An off-centre donor in a flat parabolic dot and a perpendicular magnetic field

The confinement has ω_x = 4 and ω_y = 4, and B = 2 lies along z. In effective atomic units and without spin, H = ½(p + A)² + 8(x − 2)² + 8y² − 1/r, with A = (−y, x). Enclose E, the lowest level, in the 2D continuum.

Bounds, including intermediate ones, are rounded outwards (lower ones down, upper ones up). Gaps and percentages come from the printed numbers.

Expanded, H = H₀ − 1/r with H₀ = ½p² + 8.5r² − 32x + L_z + 32. Its normal modes have Ω⁴ − 36Ω² + 256 = 0, or Ω = 3.123 and 5.123. So its spectrum starts at E₀ ≈ 4.123.

By the diamagnetic inequality, 0.355(p + A)² − 1/r ≥ −2/0.71. The rest of H is at least 2.1734, so E ≥ −0.6436. Giving 0.22p² to the attraction puts its level n = 1/2 at −2/0.44. Then H₀ − 0.22p² has Ω⁴ − 21.04Ω² + 72.5904 = 0, or Ω = 2.0854 and 4.0854; and a classical minimum of −352/213, so it's at least 1.4328. Together, E ≥ −3.1127. From above, the trial function e^(−λr) with n, m = 1/2, 0 has ⟨H⟩ = 0.5λ² − 2λ + 32 + 12.75/λ², and λ = 3 gives E ≤ 31.9167.

To prove E ≥ ε, show that H − ε has no negative eigenvalue. For a share t of the kinetic energy, write H − ε = [t(p² + λ²)/2 − 1/r] + W. The bracket is diagonal in the Sturmians, which are Coulomb functions with the common exponent λ and ⟨1/r⟩ = 1. Its entries are tλn − 1, with n = radial nodes + |m| + ½, so only the first few are negative. If W ≥ 0, then W ≥ WP(PWP)⁻¹PW for any projector P (Aronszajn), and with P on a few Sturmians that leaves a finite matrix. For one function φ, with w = ⟨s, Wφ⟩ on each Sturmian s, the determinant changes sign, so that one negative eigenvalue is lifted, if ⟨φ, Wφ⟩ + Σw²/(tλn − 1) < 0. Sturmians left out of a table have w = 0.

Take t = 0.13, λ = 6 and ε = 1.2. Then H₀ − 0.065p² has Ω⁴ − 31.58Ω² + 190.164 = 0, or Ω = 2.8458 and 4.8458; and a classical minimum of −416/1379, so it's at least 3.5441. That is at least ε + tλ²/2 = 3.54, so W ≥ 0. For the single Sturmian φ with n, m = 1/2, 0, which L_z annihilates,
  Wφ = [2.61/r + 12.8 + 8.5r² − 32x]φ.
The table has each operator's element between s and φ at λ = 1. By scaling, w is their sum with the weights 12.8/6 ≈ 2.1333, 8.5/6³ ≈ 0.039352 and −32/6² ≈ −0.88889, plus 2.61 for s = φ.
s (n, m) | overlap | r² | x | w | tλn − 1 | w²/(tλn − 1)
1/2, 0 | 1/2 | 3/4 | 0 | 3.706 | −0.61 | −22.52
3/2, 0 | −1/2 | −9/4 | 0 | −1.155 | 0.17 | 7.847
3/2, 1 | 0 | 0 | 3√2/8 | −0.4714 | 0.17 | 1.307
3/2, −1 | 0 | 0 | 3√2/8 | −0.4714 | 0.17 | 1.307
5/2, 0 | 0 | 9/4 | 0 | 0.08854 | 0.95 | 0.0083
5/2, 1 | 0 | 0 | −√6/8 | 0.2722 | 0.95 | 0.07799
5/2, −1 | 0 | 0 | −√6/8 | 0.2722 | 0.95 | 0.07799
7/2, 0 | 0 | −3/4 | 0 | −0.02951 | 1.73 | 5.0e-4
The last column and ⟨φ, Wφ⟩ = 3.706 add up to −8.2 < 0. That lifts the bracket's only negative entry, so E ≥ 1.2.

Now P takes all Sturmians with n ≤ N. The upper bound is Rayleigh–Ritz's in the same shells, with its own λ, and both are checked in interval arithmetic.
N | functions | λ | t | lower | upper | gap/binding | seconds, given λ
1/2 | 1 | 5.5 | 0.14 | 1.3 | 32 | 60 | 0.01
3/2 | 4 | 5 | 0.09 | 2.6 | 20 | 34 | 0.01
5/2 | 9 | 4 | 0.085 | 3.07 | 12.7 | 19 | 0.01
9/2 | 25 | 4 | 0.055 | 3.45 | 7.4 | 7.7 | 0.02
13/2 | 49 | 5 | 0.0341 | 3.55 | 5.4 | 3.6 | 0.03
19/2 | 100 | 5 | 0.0315 | 3.598 | 4.07 | 0.92 | 0.06
27/2 | 196 | 6 | 0.0231 | 3.6087 | 3.657 | 0.095 | 0.2
39/2 | 400 | 8 | 0.01414 | 3.61244 | 3.61289 | 8.8e-4 | 1
51/2 | 676 | 8 | 0.01414 | 3.612594 | 3.612623 | 5.7e-5 | 5
With E₀ ≈ 4.1231056, the binding energy obeys 0.510482 ≤ E₀ − E ≤ 0.510512, and relative gaps use its lower end. The earlier lower bounds fall short of the best upper one by 834% (diamagnetic inequality), 1320% (shared kinetic energy) and 473% (one-function projection). For a host like GaN (mass 0.22, permittivity 9.5) the energy unit is 66.3 meV, so this level lies about 33.8 meV below E₀ at 252 T.

Keeping only the lowest angular momenta, at N = 27/2 and the same λ, with t searched afresh:
max abs(m) | its weight in ψ at N = 51/2 (uncertified) | lower | upper
0 | 0.0568 | 1.4 | 32
1 | 0.1190 | 2.6 | 19
2 | 0.1311 | 3.03 | 11.0
3 | 0.1406 | 3.28 | 8.0
4 | 0.1394 | 3.41 | 6.5

The best Ritz function's moments (uncertified), with the first trial's in brackets, are ⟨1/r⟩ ≈ 0.513 (6.00), ⟨x²⟩ ≈ 4.06 (0.0833), ⟨y²⟩ ≈ 0.121 (0.0833), ⟨x⟩ ≈ 1.98 (0) and ⟨L_z⟩ ≈ −3.93 (0).

Varying B:
B | E₀ | binding at least | at most
0.7 | 4.015 | 0.51071 | 0.51088
1.4 | 4.061 | 0.51056 | 0.51078
2 | 4.123 | 0.51048 | 0.51052
2.8 | 4.238 | 0.5085 | 0.5105

The lowest level of H + gx is concave in g, and its slope is the mean ⟨x⟩. So the chords between lower bounds at ±g and E ≤ 3.612623 enclose that mean.
g | lower at g | lower at −g | mean ≥ | ≤
10 | 20.227484 | −19.401800 | 1.66 | 2.31
1 | 5.564005 | 1.597437 | 1.951 | 2.016
0.1 | 3.810592 | 3.413914 | 1.9796 | 1.9871